A particle in a polyomino of 13 squares

· · A · B ·
· · C D E F
G H I J K ·
L M · · · ·

A to M are unit squares. Bound the lowest eigenvalue λ of the continuum −∇² in the lettered region, with ψ = 0 on its walls. Then bound the probabilities of some well-occupied squares.

Bounds, including those on probabilities, are rounded outwards (lower ones down, upper ones up). Gaps and the probabilities' ranges come from the printed bounds.

Enlarging the region lowers λ, so the enclosing 6×4 box gives λ ≥ π²(1/36 + 1/16) ≥ 0.8910. Rounding it into a disc of the same area 13 also lowers it (Faber–Krahn), so λ ≥ 2.4048²π/13 ≥ 1.397. Along a wall-to-wall chord of length ℓ, the kinetic energy is at least π²/ℓ² per unit probability. Summed over the axis-parallel chords through a point, 1/ℓ² is 1/25 + 1/9 = 34/225 in I and K; 1/16 + 1/9 = 25/144 in C and E; 1/25 + 1/4 = 29/100 in G, H and J; 1/16 + 1/4 = 5/16 in D; 1/4 + 1/4 = 1/2 in L and M; 1/16 + 1 = 17/16 in F; and no less in A and B. So λ ≥ 34π²/225 ≥ 1.491.

The inscribed 3×2 rectangle CDEIJK gives λ ≤ 13π²/36 ≤ 3.565. A better trial state mixes the normalized ground states of four rectangles, each extended by zero: u₁ on CDEIJK (3×2, level 3.565), u₂ on GHIJK (5×1, level 10.27), u₃ on ACI (1×3, level 10.97) and u₄ on BEK (1×3, level 10.97). Where they overlap, (∫uᵢuⱼ, ∫∇uᵢ·∇uⱼ) is (0.439, 1.26) for u₁u₂; (0.290, 0.637) for u₁u₃ and u₁u₄; (0.202, 0.302) for u₂u₃; (0.0624, 0.0931) for u₂u₄. These are rounded to the safe side, and ψ = 50u₁ + 2u₂ + 3u₃ + 3u₄ has ∫ψ² ≥ 2786.9728 and ∫|∇ψ|² ≤ 9789.9812, so λ ≤ 3.513.

Hersch's method gives each shared edge its own number p, and adds p∫ψ² over that edge to the energy on one side and −p∫ψ² on the other, which changes nothing in total. Each square then separates into intervals with these Robin coefficients at their ends (∞ at walls), and λ is at least the lowest square's level. The table gives each interval's two coefficients and its ground state, with rounded constants and coordinates measured within the square, and adds up the exact levels, each rounded down.

square | x ends: ground state | y ends: ground state | level ≥
A | (∞, ∞): sin(πx) | (−2.64, ∞): sinh(2.61(1−y)) | 9.86 − 6.83 = 3.03
B | (∞, ∞): sin(πx) | (−2.64, ∞): sinh(2.61(1−y)) | 9.86 − 6.83 = 3.03
C | (∞, −0.17): sin(1.45x) | (−0.26, 2.64): sin(0.958(1−y) + 0.35) | 2.11 + 0.91 = 3.02
D | (0.17, 0.12): cos(0.532x − 0.31) | (0.15, ∞): sin(1.66(1−y)) | 0.28 + 2.75 = 3.03
E | (−0.12, 2.64): sin(1.07(1−x) + 0.39) | (0.4, 2.64): sin(1.37(1−y) + 0.48) | 1.15 + 1.88 = 3.03
F | (−2.64, ∞): sinh(2.61(1−x)) | (∞, ∞): sin(πy) | −6.83 + 9.86 = 3.03
G | (∞, −0.63): sin(1.02x) | (−0.22, ∞): sin(1.42(1−y)) | 1.03 + 2.00 = 3.03
H | (0.63, −1.14): cosh(1.21x + 0.58) | (1.31, ∞): sin(2.12(1−y)) | −1.46 + 4.50 = 3.04
I | (1.14, −0.49): sin(0.274x + 0.24) | (∞, 0.26): sin(1.72y) | 0.07 + 2.96 = 3.03
J | (0.49, 0.46): cos(0.938x − 0.48) | (∞, −0.15): sin(1.47y) | 0.87 + 2.15 = 3.02
K | (−0.46, ∞): sin(1.21(1−x)) | (∞, −0.4): sin(1.26y) | 1.45 + 1.59 = 3.04
L | (∞, −0.95): sin(0.385x) | (∞, 0.22): sin(1.70y) | 0.14 + 2.88 = 3.02
M | (0.95, ∞): sin(2.01(1−x)) | (∞, −1.31): sinh(0.995y) | 4.04 − 0.99 = 3.05

Hence λ ≥ 3.02, set by C, J and L. Subdividing tightens this. Each row below uses the optimal p on its grid for the lower bound, and Rayleigh–Ritz with piecewise biquadratic functions for the upper one. Graded parts grow as 1:3:5:… from both ends.

parts per side | numbers p | functions | lower | upper | gap/upper | time
1 | 15 | 31 | 3.04 | 3.31 | 8.2% | 5 ms
2 equal | 82 | 165 | 3.12 | 3.27 | 4.6% | 10 ms
4 equal | 372 | 745 | 3.185 | 3.252 | 2.1% | 30 ms
8 equal | 1576 | 3153 | 3.217 | 3.248 | 0.95% | 90 ms
8 graded | 1576 | 3153 | 3.230 | 3.245 | 0.46% | 0.1 s
16 graded | 6480 | 12961 | 3.2400 | 3.2441 | 0.13% | 0.7 s

The certificate's 3.02 closes 87% of the gap between the chords' 1.491 and the upper bound 3.2441.

Add a potential ±v where the ground state has probability P. As a trial state it gives λ(±v) ≤ λ ± vP, so with λ ≤ 3.2441, Hersch's lower bounds on λ(+v) and λ(−v) confine P.

place | v | λ(+v) ≥ | λ(−v) ≥ | proved range of P | best trial state
D | 0.5 | 3.3723 | 3.0938 | 25.6% to 30.1% | 27.9%
J | 0.5 | 3.3605 | 3.1053 | 23.2% to 27.8% | 25.6%
E | 0.5 | 3.3045 | 3.1580 | 12.0% to 17.3% | 14.5%
C | 0.5 | 3.2878 | 3.1797 | 8.7% to 12.9% | 10.8%